Ground-state bootstrap of a circuit of six Josephson junctions on three islands

Superconducting islands 1, 2 and 3 and the ground, 0, are joined by the junctions 1–0, 1–2 (flux phase π), 1–3 (flux phase π/2), 2–0, 2–3 (flux phase π) and 3–0. A junction of the default area, 1, has capacitance C and Josephson energy 1, in units of e²/2C. A further capacitance 2C joins each of 1–0, 2–0 and 3–0. H = 4nᵀc⁻¹n + V, where c is the capacitance matrix in units of C, nⱼ = −i ∂/∂φⱼ counts Cooper pairs, with no cut-off, and
  V = −cos φ₁ − cos φ₂ − cos φ₃ + sin(φ₁ − φ₃) + cos(φ₁ − φ₂) + cos(φ₂ − φ₃).
Bound the ground energy E₀ on both sides.

Bounds, including derived ones, are rounded outwards (lower ones down, upper ones up). Gaps and growth factors come from the printed numbers.

Here c = [5, −1, −1; −1, 5, −1; −1, −1, 5], so the charging energy is (8n₁² + 4n₁n₂ + 4n₁n₃ + 8n₂² + 4n₂n₃ + 8n₃²)/9. The ground state is invariant under (φ₁, φ₂, φ₃) → (−φ₃, −φ₂, −φ₁). For an angle θ, write i[H, θ] = 2κm with [θ, m] = i, and V′ = i[m, V]. The stationarity of m sin tθ is the recursion 2κt⟨m cos tθ m⟩ = ⟨V′ sin tθ⟩ − ½κt³⟨cos tθ⟩. For instance, at t = 1:
  θ = φ₁: κ = 8/9, m = n₁ + 0.25n₂ + 0.25n₃, V′ = sin φ₁ + 0.25 sin φ₂ + 0.25 sin φ₃ + 0.75 cos(φ₁ − φ₃) − 0.75 sin(φ₁ − φ₂)
    ⟨m cos θ m⟩ = (36 − 32⟨cos φ₁⟩ − 27⟨cos φ₂⟩ + 27⟨sin φ₃⟩ − 36⟨cos 2φ₁⟩ − 9⟨cos(φ₁ + φ₂)⟩ − 9⟨cos(φ₁ + φ₃)⟩ + 9⟨cos(φ₁ − φ₃)⟩ + 9⟨cos(φ₁ − φ₂)⟩ + 27⟨sin(2φ₁ − φ₃)⟩ + 27⟨cos(2φ₁ − φ₂)⟩)/128
  θ = φ₁ − φ₃: κ = 4/3, m = 0.5n₁ − 0.5n₃, V′ = 0.5 sin φ₁ − 0.5 sin φ₃ + cos(φ₁ − φ₃) − 0.5 sin(φ₁ − φ₂) − 0.5 sin(φ₂ − φ₃)
    ⟨m cos θ m⟩ = (3⟨cos φ₁⟩ + 3⟨cos φ₃⟩ − 8⟨cos(φ₁ − φ₃)⟩ − 3⟨cos(φ₁ − φ₂)⟩ − 3⟨cos(φ₂ − φ₃)⟩ − 3⟨cos(2φ₁ − φ₃)⟩ − 3⟨cos(φ₁ − 2φ₃)⟩ + 6⟨sin(2φ₁ − 2φ₃)⟩ + 3⟨cos(2φ₁ − φ₂ − φ₃)⟩ + 3⟨cos(φ₁ + φ₂ − 2φ₃)⟩)/32

For a real periodic F, H is the local energy ε = (H exp F)/exp F plus a positive form in the operators ∂ⱼ − ∂ⱼF. Take
  F = 0.44 cos φ₁ + 0.33 cos φ₂ + 0.44 cos φ₃ − 0.37 sin(φ₁ − φ₃) − 0.36 cos(φ₁ − φ₂) − 0.36 cos(φ₂ − φ₃)
  ∂₁F = −0.44 sin φ₁ − 0.37 cos(φ₁ − φ₃) + 0.36 sin(φ₁ − φ₂)
  ∂₂F = −0.33 sin φ₂ − 0.36 sin(φ₁ − φ₂) + 0.36 sin(φ₂ − φ₃)
  ∂₃F = −0.44 sin φ₃ + 0.37 cos(φ₁ − φ₃) − 0.36 sin(φ₂ − φ₃)
  ε = (−21805 − 23836 cos φ₁ + 4884 sin φ₁ − 22296 cos φ₂ − 23836 cos φ₃ − 4884 sin φ₃ + 3872 cos 2φ₁ + 1452 cos(φ₁ + φ₂) + 1936 cos(φ₁ + φ₃) − 5824 cos(φ₁ − φ₃) + 22800 sin(φ₁ − φ₃) + 21948 cos(φ₁ − φ₂) − 3996 sin(φ₁ − φ₂) + 2178 cos 2φ₂ + 1452 cos(φ₂ + φ₃) + 21948 cos(φ₂ − φ₃) − 3996 sin(φ₂ − φ₃) + 3872 cos 2φ₃ − 4884 sin(2φ₁ − φ₃) − 4752 cos(2φ₁ − φ₂) − 4884 sin(φ₁ − 2φ₃) − 3564 cos(φ₁ − 2φ₂) − 3564 cos(2φ₂ − φ₃) − 4752 cos(φ₂ − 2φ₃) − 4107 cos(2φ₁ − 2φ₃) + 3996 sin(2φ₁ − φ₂ − φ₃) + 3888 cos(2φ₁ − 2φ₂) + 3996 sin(φ₁ + φ₂ − 2φ₃) + 3888 cos(φ₁ − 2φ₂ + φ₃) + 3888 cos(2φ₂ − 2φ₃))/45000
A sum of squares proves ε ≥ −1.9, so E₀ ≥ −1.9.

At level L, an operator O combines products of up to L of V's exponentials, and of up to L − 1 with one nⱼ. Every state has ⟨O†O⟩ ≥ 0, and the ground state is stationary and has ⟨O†[H, O]⟩ ≥ 0 too. The least and greatest ⟨H⟩ that they allow bound E₀, by exactly checked semidefinite duals. The gap is from the lower bound to the best trial energy, relative to the energy gained from V, −E₀ ≈ 1.47.

L | operators | lower, from ⟨O†O⟩ alone | lower | upper | gap | seconds
1 | 16 | −1.77 | −1.68 | none | 0.14 | 0.2
2 | 94 | −1.494 | −1.4739 | −0.64 | 0.0035 | 33

Trial states give E₀ ≤ −1.09 (a product state) and E₀ ≤ −1.4688 (all |nⱼ| ≤ 9). With constraints left out at level 2:

restriction | lower | distance from the best trial energy grows by
only multiples of one term's angle | −1.485 | ×3.2
⟨O†[H, O]⟩ ≥ 0 only at level 1, stationarity kept | −1.491 | ×4.4
no new operator uses φ₁ or φ₃ | −1.501 | ×6.3

The constraints bound other means too. The last two columns are uncertified.

mean of | certified at level 2, with ⟨H⟩ ≤ the trial energy | an optimum of ⟨O†O⟩ ≥ 0 at level 1 | product state
cos φ₁ | [0.538, 0.583] | 0.54 | 0.69
cos(φ₁ − φ₂) | [−0.473, −0.405] | −0.46 | −0.25
sin(φ₁ − φ₃) | [−0.505, −0.474] | −0.50 | −0.39
cos φ₂ | [−0.278, −0.184] | −0.12 | −0.37

The mean of −cos φ₂ is provably positive, so that term is frustrated. O = 0.4 cos φ₁ + 0.6 sin φ₁ − sin φ₂ − 0.4 cos φ₃ + 0.6 sin φ₃ + 0.2 cos(φ₁ − φ₂) + 0.3 sin(φ₁ − φ₂) − 0.2 cos(φ₂ − φ₃) − 0.3 sin(φ₂ − φ₃) has zero mean, ⟨O[H, O]⟩ ≤ 1.585 and ⟨O²⟩ ≥ 2.569, so E₁ − E₀ ≤ 0.617 (diagonalization gives 0.513). Second-order perturbation theory gives −2.81, which is provably too low. The harmonic approximation min V + ½Σω, with min V ≈ −3.414 and ω ≈ 0.46, 1.95, 2.05, gives −1.184, which is provably too high.